Beyond T2 with three-electron density matrices: difluoramine (NHF₂), (6e, 6o)

The model geometry is Cs, with these bond lengths in Å: each N–F 1.37; N–H 1.03. Angles: F1–N–F2 104°, H–N–F1 101°. H is the Coulomb Hamiltonian of 6 electrons in the 6 natural orbitals of a ¹A′ CASSCF/STO-3G solution, with 10 inner orbitals (6 a′, 4 a″) kept full. This finite model is defined by its integrals in double precision, and its lower bounds say nothing about the continuum.

Orbitals (Cs labels; main atomic weights):
1 (a′): σ(N–H); N 2p 54%, H 1s 37%
2 (a′): σ(N–F); F 2p 51%, N 2p 44%
3 (a″): σ(N–F); F 2p 62%, N 2p 38%
4 (a′): σ*(N–F); F 2p 43%, N 2p 36%
5 (a″): σ*(N–F); N 2p 58%, F 2p 37%
6 (a′): σ*(N–H); H 1s 57%, N 2p 33%

The determinant Φ with occupations |222000⟩ lies at −250.3025 hartree. E is H's lowest singlet eigenvalue, in millihartree (mEh) from there, and −E will be called the correlation energy. How much of the gap that the two-electron conditions leave do the four three-electron conditions close, and which of them matter?

Energy bounds are rounded outwards (lower ones down, upper ones up). The gaps and percentages that follow come from the printed numbers.

⟨H⟩ is linear in the one- and two-electron density matrices (the moments), so its minimum under conditions that every state obeys is a lower bound, here certified in interval arithmetic. The minimizing moments are called the optimum. With annihilators a, occupations n = a†a and their total N, ⟨B†B⟩ ≥ 0 for any linear combination B of monomials aa (D), a†a† (Q) or a†a (G). For aaa (T1) or a†aa (T2), the three-electron terms cancel in ⟨B†B + BB†⟩ ≥ 0. The moments are spin-invariant, and obey the sum rules ⟨X(N − 6)⟩ = ⟨XS_z⟩ = 0 for X = 1 or a†a.

Full CI (95 ¹A′ functions) gives a state Ψ with the leading weights |222000⟩ 0.940, |211110⟩ 0.020, |220020⟩ 0.0090, |202200⟩ 0.0081, |022002⟩ 0.0074, |220200⟩ 0.0050. Ψ proves E ≤ −95.3442 and is numerically exact, so a lower bound's gap to that is its own slack. With two-electron moments alone:
conditions | E ≥ | gap | gap over −E | seconds
DQG | −101.22 | 5.8758 | 6.2% | 0.2
DQG+T1 | −96.280 | 0.9358 | 0.98% | 0.3
DQG+T1+T2 | −95.4238 | 0.0796 | 0.083% | 1.2

T1 and T2 each ask only that a sum of two squares be positive. With three-electron moments as further unknowns, each square can be held positive alone: ⟨B†B⟩ ≥ 0 for B of type aaa (D3) and a†a†a† (Q3), which add up to T1, and a†aa (E3) and a†a†a (F3), which add up to T2. The sum rules, now also with X = a†a†aa, tie the 20 electron triples to the 15 pairs. The unknowns grow from 204 to 1,579, and the new conditions are matrices of these sizes, by spatial symmetry.
operators | a′ | a″
D3, Q3, spin 1/2 | 36 | 34
D3, Q3, spin 3/2 | 8 | 12
E3, F3, spin 1/2 | 112 | 104
E3, F3, spin 3/2 | 44 | 46

Each line below adds some of them to DQG+T1+T2. An eigenvalue is the least value of a condition's mean square over B with coefficients of norm 1, and the last column has those below −10⁻⁵ of the conditions left out, at the optimum found. That optimum is uncertified. Its three-electron moments do not enter ⟨H⟩ and need not be unique, so one violated inequality can sometimes be mended at no cost, even where the whole condition cannot.
added | E ≥ | gap over −E | share of the DQG+T1+T2 gap closed | seconds | eigenvalues
D3 and Q3 | −95.4237 | 0.083% | 0.1% | 8.6 | E3 −0.00061, F3 −0.00060
E3 | −95.3555 | 0.012% | 86% | 8.9 | Q3 −0.00006, F3 −0.00008
F3 | −95.3568 | 0.013% | 84% | 8.3 | D3 −0.00010, E3 −0.00013
E3 and F3 | −95.3464 | 0.0023% | 97% | 11 | –
all four | −95.3463 | 0.0022% | 97% | 13 | –

With D3 and Q3, the optimum violates E3, for example on orbitals 2 [σ(N–F)] and 4, 5 [σ*(N–F)]. Take B₁ = a†₄↓a₅↑a₂↑ and B₂ = a†₂↓a₅↑a₄↑.
rounded mean of | Ψ | optimum
B₁†B₁ = n₂↑(1−n₄↓)n₅↑ = n₂↑n₅↑ − n₂↑n₄↓n₅↑ | 0.01001 | 0.01003
B₂†B₂ = (1−n₂↓)n₄↑n₅↑ | 0.00057 | 0.00048
B₁†B₂ = −n₅↑a†₂↑a†₂↓a₄↓a₄↑ | 0.00233 | 0.00232
In the last column the cross term's size exceeds the Cauchy–Schwarz limit √(0.01003×0.00048) = 0.00219. For B = B₁ − 4B₂, ⟨B†B⟩ = 0.01003 + 16×0.00048 − 8×0.00232 = −0.00085, against 0.00049 in Ψ. T2 lets this pass, because the optimum's ⟨BB†⟩ is about 14, which makes up for it. Imposing this 2×2 block alone gains next to nothing.

The optima can be compared with Ψ. In this selection, n with no arrow counts both spins, and S is an orbital's spin.
rounded mean of | Ψ | all four | DQG+T1+T2 | DQG
n₁ | 1.977 | 1.977 | 1.977 | 1.973
n₂ | 1.953 | 1.953 | 1.953 | 1.948
n₃ | 1.948 | 1.948 | 1.948 | 1.948
n₄ | 0.052 | 0.052 | 0.052 | 0.052
n₅ | 0.047 | 0.047 | 0.047 | 0.051
n₆ | 0.024 | 0.024 | 0.024 | 0.027
a†₅↑a†₅↓a₃↓a₃↑ | −0.096 | −0.096 | −0.096 | −0.110
a†₄↑a†₄↓a₂↓a₂↑ | −0.091 | −0.091 | −0.091 | −0.103
a†₆↑a†₆↓a₁↓a₁↑ | −0.088 | −0.088 | −0.088 | −0.095
S₄·S₅ | −0.015 | −0.015 | −0.015 | −0.012
S₂·S₃ | −0.015 | −0.015 | −0.015 | −0.012

So −95.3463 ≤ E ≤ −95.3442. The three-electron conditions divide the gap by about 0.0796/0.0021 = 38, for 11 times the run time.